Sharing out the kinetic energy in H₁₀⁹⁺ as an octagonal umbrella

Nucleus 1 (charge 1) is at (0,0,0); nuclei 2–9 (charge 1) are at height z = −0.6, 1.3 from the z axis, at azimuths 0°, 45°, …, 315°; nucleus 10 (charge 1) is at (0,0,1.2). They are held fixed. An electron in ℝ³, at distances r₁, …, r₁₀ from them, has H = −½Δ − 1/r₁ − … − 1/r₁₀ in atomic units. How well do fragments of fewer than 10 nuclei bound its ground energy E from below?

Bounds are rounded outwards (lower ones down, upper ones up). Gaps, and the percentages of them closed, come from the printed bounds.

The point group C₈v makes the sites within {2–9} equivalent. The distances are
site | to 1 | to 2–9 | to 10
1 | – | 1.43 (×8) | 1.2
2 | 1.43 | 0.995 (×2), 1.84 (×2), 2.40 (×2), 2.6 | 2.22
10 | 1.2 | 2.22 (×8) | –

If H is an average of Hamiltonians with charges on fewer sites, E is at least the average of their ground energies, since H's ground state is a trial state for each of these fragments. If each fragment's weight is shared among its images under C₈v, it's enough to match the total charges 1 on {1}, 8 on {2–9} and 1 on {10}. Single atoms do best with charge 10 each and the weights 1/10, 4/5 and 1/10, which gives E ≥ −50. For more sites, a search with linear programs picks weights, and charges in steps of 0.5. Beyond pairs it skips some sets of sites, favouring the most spread out. Pairs are certified in spheroidal coordinates, larger fragments by Birman–Schwinger.

With nearest-neighbour pairs:
−½Δ − 5/r₁ − 5/r₁₀ (sites 1.2 apart) ≥ −16.97, weight 1/5
−½Δ − 5/r₂ − 5/r₃ (sites 0.995 apart) ≥ −18.15, weight 4/5
The charges add up: (1/5)(5) = 1 on {1}; (4/5)(10) = 8 on {2–9}; (1/5)(5) = 1 on {10}. So E ≥ −(1/5)(16.97) − (4/5)(18.15) ≥ −17.92.

With all pairs:
−½Δ − 5/r₁ − 5/r₂ (sites 1.43 apart) ≥ −16.12, weight 1/5
−½Δ − 5/r₂ − 5/r₆ (sites 2.6 apart) ≥ −14.43, weight 3/5
−½Δ − 5/r₂ − 5/r₁₀ (sites 2.22 apart) ≥ −14.76, weight 1/5
The charges add up: (1/5)(5) = 1 on {1}; (1/5)(5) + (3/5)(10) + (1/5)(5) = 8 on {2–9}; (1/5)(5) = 1 on {10}. So E ≥ −(1/5)(16.12) − (3/5)(14.43) − (1/5)(14.76) ≥ −14.84.

With triples:
−½Δ − 3/r₁ − 3.5/r₂ − 3.5/r₆ (sites 1.43, 1.43, 2.6 apart) ≥ −9.94, weight 1/3
−½Δ − 3.5/r₂ − 3.5/r₄ − 3.5/r₇ (sites 1.84, 2.40, 2.40 apart) ≥ −9.67, weight 22/63
−½Δ − 3/r₂ − 3/r₆ − 3/r₁₀ (sites 2.6, 2.22, 2.22 apart) ≥ −7.30, weight 2/9
−½Δ − 3.5/r₂ − 3.5/r₆ − 3.5/r₁₀ ≥ −9.38, weight 2/21
The charges add up: (1/3)(3) = 1 on {1}; (1/3)(7) + (22/63)(10.5) + (2/9)(6) + (2/21)(7) = 8 on {2–9}; (2/9)(3) + (2/21)(3.5) = 1 on {10}. So E ≥ −(1/3)(9.94) − (22/63)(9.67) − (2/9)(7.30) − (2/21)(9.38) ≥ −9.21.

With quadruples:
−½Δ − 2/r₁ − 2.5/r₂ − 2.5/r₄ − 2.5/r₇ (sites 1.43, 1.43, 1.43, 1.84, 2.40, 2.40 apart) ≥ −7.73, weight 6/17
−½Δ − 2.5/r₁ − 3/r₂ − 3/r₄ − 3/r₇ ≥ −9.94, weight 2/17
−½Δ − 2.5/r₂ − 2.5/r₄ − 2.5/r₆ − 2.5/r₈ (sites 1.84, 2.6, 1.84, 1.84, 2.6, 1.84 apart) ≥ −7.32, weight 11/85
−½Δ − 2.5/r₂ − 2.5/r₄ − 2.5/r₇ − 2.5/r₁₀ (sites 1.84, 2.40, 2.22, 2.40, 2.22, 2.22 apart) ≥ −7.06, weight 2/5
The charges add up: (6/17)(2) + (2/17)(2.5) = 1 on {1}; (6/17)(7.5) + (2/17)(9) + (11/85)(10) + (2/5)(7.5) = 8 on {2–9}; (2/5)(2.5) = 1 on {10}. So E ≥ −(6/17)(7.73) − (2/17)(9.94) − (11/85)(7.32) − (2/5)(7.06) ≥ −7.67.

All 10 nuclei together, with 16 Sturmian shells each, give −6.8772 ≤ E ≤ −6.8749 in 1.8 s. Gaps are measured from −6.8749.
fragments | site sets tried | lower | gap/(−E) | previous gap closed | added time
atoms | 3 | −50 | 627% | – | –
nearest-neighbour pairs | 2 | −17.92 | 161% | 74% | 0.1 s
all pairs | 7 | −14.84 | 116% | 28% | 0.3 s
triples | 7 | −9.21 | 34% | 71% | 13 s
quadruples | 7 | −7.67 | 12% | 66% | 22 s

By weight, the chosen pairs are 2.29 apart, against 1.84 over all 45 pairs. Searching again without one pair and its equivalents takes −14.84 to −14.94 for {1,2}, −14.94 for {2,10} and −14.93 for {2,6}. The pair bound lets each fragment choose its own state, with these uncertified moments:
state | ⟨−½Δ⟩ | ⟨1/r⟩ at 1 | ⟨1/r⟩ at 2–9 | ⟨1/r⟩ at 10
{1,2}, charges 5, 5 | 11.9 | 2.81 | 2.81 | –
{2,6}, charges 5, 5 | 12.5 | – | 2.69 | –
{2,10}, charges 5, 5 | 12.5 | – | 2.72 | 2.72
all 10 | 1.1 | 1.28 | 0.765 | 0.615
On average they pay 12.4 of kinetic energy for 27.2 of attraction, where the real state pays 1.1 for 8.0.

The nuclei repel by at least 27.28, so the −17.92 from nearest-neighbour pairs, unlike the atoms' bound, puts this geometry above −0.5, the energy of hydrogen and 9 distant bare nuclei.